An acceptor in a spherical valence band under uniaxial strain

The Luttinger parameters are γ₁ = 1 and γ₂ = γ₃ = 0.25. With spin-3/2 matrices J, in effective atomic units, H = 0.8125p² − 0.25(p·J)² − 0.05J_z² − 1/r. Enclose E, the lowest level with F_z = L_z + J_z = 5/2 and odd parity, in the 3D continuum.

Bounds are rounded outwards (lower ones down, upper ones up), and each ε up to which W ≥ 0 is proved is rounded down. Gaps and percentages come from the printed numbers.

The bands' inverse masses are 0.5 and 1.5. At p = 0 the states J_z = 3/2, 1/2, −1/2, −3/2 have energies −0.1125, −0.0125, −0.0125 and −0.1125, so the lowest edge is E₀ = −0.1125. The kinetic energy is ½p·Gp for a 12×12 matrix G, whose symmetric choice has eigenvalues 0 (×4), 1.25 (×6) and 2.25 (×2). The momenta commute, so ½iε_abc J_c can be added to G_ab for free, which makes them 0.5 (×10) and 3.5 (×2).

The kinetic energy is at least 0.25p², and the sector's lowest Coulomb level has n = 2, so E ≥ −1/(2·0.5·2²) − 0.1125 ≥ −0.3625. From above, the trial function r e^(−λr) with nℓ, m, spin = 2p, 1, 3/2 has ⟨H⟩ = 0.55λ² − 0.5λ − 0.1125, and λ = 0.45 gives E ≤ −0.2261.

To prove E ≥ ε, show that H − ε has no negative eigenvalue. For a share t of the kinetic energy, write H − ε = [t(p² + λ²)/2 − 1/r] + W. The bracket is diagonal in the Sturmians, which are Coulomb functions with the common exponent λ and ⟨1/r⟩ = 1. Its entries are tλn − 1, with n = radial nodes + ℓ + 1, so only the first few are negative. W is a sum of squares ‖Xψ‖². Projecting each Xψ on a few Sturmians can only lower it, and leaves a finite matrix (Bazley–Fox).

Take t = 0.49, λ = 0.82 and ε = −0.2773, so that W = ½p·(G − 0.49)p + diag(0.000062, 0.100062, 0.100062, 0.000062). Drop the last term, which is positive. Let c₁ to c₆ be ψ's coefficients on (nℓ, m, spin) = (2p, 1, 3/2), (3p, 1, 3/2), (4p, 1, 3/2), (4f, 3, −1/2), (4f, 2, 1/2), (4f, 1, 3/2). The bracket is nonnegative on all others, and on these it gives
  −0.1964c₁² + 0.2054c₂² + 0.6072c₃² + 0.6072c₄² + 0.6072c₅² + 0.6072c₆².
Projected on n ≤ 3, the term in p·(G − t)p adds
  0.4173(c₁ + 0.003275c₂ − 0.3142c₃ + 0.8509c₄ − 0.6948c₅ + 0.3805c₆)²
  + 0.004096(c₂ + (√10/5)c₃ − (10√3/61)c₄ + (10√2/61)c₅ − (2√15/61)c₆)²
  + 0.002050(c₃)²
  + 0.01119(c₄ − 0.3678c₅ + (10√5/111)c₆)²
  + 0.007997(c₅ − 0.1265c₆)²
  + 0.006576(c₆)².
The sum has the diagonal 0.221, 0.210, 0.652, 0.921, 0.818, 0.675. Eliminating c₆ down to c₁ gives the pivots 0.675, 0.800, 0.828, 0.632, 0.209, 0.015. With no negative pivots, E ≥ −0.2773.

Now every square is projected on n ≤ N + 1 and ℓ ≤ max ℓ + 1. The upper bound is Rayleigh–Ritz's on n ≤ N, with its own λ, and both are checked in interval arithmetic.
N | max ℓ | functions | λ | t | lower | upper | gap/binding | seconds, given λ
2 | 1 | 1 | 0.8 | 0.49 | −0.275 | −0.226 | 0.34 | 0.04
3 | 2 | 2 | 0.75 | 0.49 | −0.2600 | −0.226 | 0.24 | 0.06
4 | 3 | 6 | 0.75 | 0.498 | −0.25617 | −0.2538 | 0.017 | 0.04
6 | 5 | 18 | 0.75 | 0.498 | −0.25543 | −0.25503 | 0.0028 | 0.05
8 | 6 | 34 | 1.2 | 0.19 | −0.255298 | −0.255236 | 4.3e-4 | 0.05
11 | 7 | 74 | 1.2 | 0.19 | −0.2552608 | −0.2552498 | 7.7e-5 | 0.06
15 | 8 | 122 | 1.5 | 0.12 | −0.2552534 | −0.25525212 | 9.0e-6 | 0.1
21 | 9 | 242 | 1.5 | 0.12 | −0.25525250 | −0.255252327 | 1.2e-6 | 0.2
29 | 11 | 442 | 2 | 0.071 | −0.255252351 | −0.255252339 | 8.4e-8 | 0.5
The binding energy obeys 0.142752339 ≤ E₀ − E ≤ 0.142752351, and relative gaps use its lower end. The earlier lower bounds fall short of the best upper one by 75% (heaviest mass) and 15% (the worked projection).

Keeping only the lowest angular momenta, at N = 11 and the same λ, with t searched afresh:
max ℓ | its weight in ψ at N = 29 (uncertified) | lower | upper
1 | 0.8760 | −0.288 | −0.226
3 | 0.1237 | −0.255326 | −0.255153
5 | 3.0e-4 | −0.2552609 | −0.2552496

At N = 11 and λ = 1.2, a small t leaves more Sturmians with tλn < 1, and a large t makes W ≥ 0 fail sooner:
t | 1/(tλ) | W ≥ 0 is proved up to ε = | lower
0.02 | 41.7 | −0.1269 | none found
0.05 | 16.7 | −0.1485 | none found
0.1 | 8.33 | −0.1845 | −0.255265
0.19 | 4.39 | −0.2493 | −0.2552608
0.34 | 2.45 | −0.3573 | −0.358

The best Ritz function's moments (uncertified), with the first trial's in brackets, are ⟨1/r⟩ ≈ 0.304 (0.225), ⟨r⟩ ≈ 4.21 (5.56), ⟨p²⟩ ≈ 0.444 (0.203), ⟨J_z⟩ ≈ 1.35 (1.50) and ⟨J_z²⟩ ≈ 2.06 (2.25).

Other levels, bounded the same way:
sector | level | lower | upper | level − E ≥ | ≤
F_z = 3/2, even | 1 | −0.75370 | −0.75364 | −0.49845 | −0.49838
F_z = 1/2, even | 1 | −0.67135 | −0.67128 | −0.41610 | −0.41602
F_z = 3/2, odd | 1 | −0.32141 | −0.32140 | −0.06616 | −0.06614

Varying the coefficient of J_z²:
coefficient of J_z² | E₀ | binding at least | at most
0 | 0 | 0.15629 | 0.15631
−0.025 | −0.05625 | 0.14830 | 0.14831
−0.05 | −0.1125 | 0.14275 | 0.14276
−0.1 | −0.225 | 0.13578 | 0.13579
−0.2 | −0.45 | 0.12909 | 0.12910